Twelve impenetrable particles of unequal masses

Point particles of masses 1, 3, 1, 6, 1, 4, 3, 6, 4, 2, 3 and 3 keep that order in a hard box of length 1. H = −Σ(1/mᵢ)∂ᵢ², and ψ vanishes at every contact, so this is a billiard in a 12-simplex. Bound its ground energy E, in units of π².

Bounds are rounded outwards (lower ones down, upper ones up). Percentages come from the printed bounds.

Equal masses m are free fermions with E = 650/m, and adding mass lowers E, so 325/3 ≤ E ≤ 650.

Let s₀, …, s₁₂ be the gaps. Their product φ is positive, and its local energy Hφ/φ, whose minimum is a lower bound (Barta), is 2/(s₀s₁) + 2/(3s₁s₂) + 2/(s₂s₃) + 1/(3s₃s₄) + 2/(s₄s₅) + 1/(2s₅s₆) + 2/(3s₆s₇) + 1/(3s₇s₈) + 1/(2s₈s₉) + 1/(s₉s₁₀) + 2/(3s₁₀s₁₁) + 2/(3s₁₁s₁₂). Apply AM–GM with the weights (8, 2, 8, 1, 7, 2, 4, 3, 3, 5, 3, 5)/51. The resulting monomial is least at s = (8, 10, 10, 9, 8, 9, 6, 7, 6, 8, 8, 8, 5)/102, so π²E ≥ 8×51³/(5⁵·6¹⁵·7¹⁴·8⁵⁸·9²¹·10²⁵·12⁷·15⁵·18³)^(1/51), or E ≥ 179.7.

Dropping the kinetic energy of every (k + 1)-th particle turns it into a wall that may stand anywhere. A block between walls costs e/length², and by Hölder the blocks together cost at least (Σ∛e)³. Unequal blocks are triangles and tetrahedra, certified by finite elements. Their e and all cube roots are rounded down.

k | frozen particles | blocks' masses and e | cost
1 | 1, 3, 5, 7, 9, 11 | (3) 1/3; (6) 1/6; (4) 1/4; (6) 1/6; (2) 1/2; (3) 1/3 | (0.693 + 0.550 + 0.629 + 0.550 + 0.793 + 0.693)³ ≥ 59.68
1 | 2, 4, 6, 8, 10, 12 | (1) 1; (1) 1; (1) 1; (3) 1/3; (4) 1/4; (3) 1/3 | (1 + 1 + 1 + 0.693 + 0.629 + 0.693)³ ≥ 126.1
2 | 1, 4, 7, 10 | (3, 1) 3.111; (1, 4) 2.812; (6, 4) 1.031; (3, 3) 5/3 | (1.459 + 1.411 + 1.010 + 1.185)³ ≥ 129.9
2 | 2, 5, 8, 11 | (1) 1; (1, 6) 2.475; (4, 3) 1.450; (4, 2) 1.821; (3) 1/3 | (1 + 1.352 + 1.131 + 1.221 + 0.693)³ ≥ 157.2
2 | 3, 6, 9, 12 | (1, 3) 3.111; (6, 1) 2.475; (3, 6) 1.214; (2, 3) 2.062 | (1.459 + 1.352 + 1.066 + 1.272)³ ≥ 136.5
3 | 1, 5, 9 | (3, 1, 6) 5.925; (4, 3, 6) 3.381; (2, 3, 3) 5.427 | (1.809 + 1.500 + 1.757)³ ≥ 130.0
3 | 2, 6, 10 | (1) 1; (1, 6, 1) 9.806; (3, 6, 4) 3.506; (3, 3) 5/3 | (1 + 2.140 + 1.519 + 1.185)³ ≥ 199.5
3 | 3, 7, 11 | (1, 3) 3.111; (6, 1, 4) 5.466; (6, 4, 2) 4.058; (3) 1/3 | (1.459 + 1.761 + 1.595 + 0.693)³ ≥ 167.1
3 | 4, 8, 12 | (1, 3, 1) 10.83; (1, 4, 3) 6.896; (4, 2, 3) 4.873 | (2.212 + 1.903 + 1.695)³ ≥ 196.1

Each particle moves in k of its k + 1 rows, so E ≥ 59.68 + 126.1 ≥ 185.7, E ≥ (129.9 + 157.2 + 136.5)/2 ≥ 211.8 and E ≥ (130.0 + 199.5 + 167.1 + 196.1)/3 ≥ 230.9. From above, try Πsᵃ, with a power a for each gap.

gap | adjacent Σ1/m | a | Σ(1/m)/(2a − 1) | mean s
s₀ | 1 | 3/2 | 1/2 | 4/52.5 = 0.076
s₁ | 1 + 1/3 = 4/3 | 7/4 | 8/15 | 4.5/52.5 = 0.086
s₂ | 1/3 + 1 = 4/3 | 7/4 | 8/15 | 4.5/52.5 = 0.086
s₃ | 1 + 1/6 = 7/6 | 7/4 | 7/15 | 4.5/52.5 = 0.086
s₄ | 1/6 + 1 = 7/6 | 7/4 | 7/15 | 4.5/52.5 = 0.086
s₅ | 1 + 1/4 = 5/4 | 7/4 | 1/2 | 4.5/52.5 = 0.086
s₆ | 1/4 + 1/3 = 7/12 | 5/4 | 7/18 | 3.5/52.5 = 0.067
s₇ | 1/3 + 1/6 = 1/2 | 5/4 | 1/3 | 3.5/52.5 = 0.067
s₈ | 1/6 + 1/4 = 5/12 | 5/4 | 5/18 | 3.5/52.5 = 0.067
s₉ | 1/4 + 1/2 = 3/4 | 3/2 | 3/8 | 4/52.5 = 0.076
s₁₀ | 1/2 + 1/3 = 5/6 | 3/2 | 5/12 | 4/52.5 = 0.076
s₁₁ | 1/3 + 1/3 = 2/3 | 3/2 | 1/3 | 4/52.5 = 0.076
s₁₂ | 1/3 | 5/4 | 2/9 | 3.5/52.5 = 0.067

With Σ(2a + 1) = 52.5 and the fourth column's sum, Dirichlet's integral gives π²E ≤ 51.5×50.5×(385/72)/4. A polynomial factor improves on it:

degree | terms | E ≤ | excess over 230.9 | time
0 | 1 | 352.3 | 53% | 9 ms
1 | 13 | 347.1 | 50% | 10 ms
2 | 91 | 320.1 | 39% | 30 ms
3 | 455 | 312.2 | 35% | 0.7 s

So 230.9 ≤ E ≤ 312.2, where the lower bound is that of k = 3. The last trial state has the mean gaps (0.081, 0.090, 0.090, 0.087, 0.087, 0.088, 0.069, 0.065, 0.062, 0.074, 0.077, 0.072, 0.058).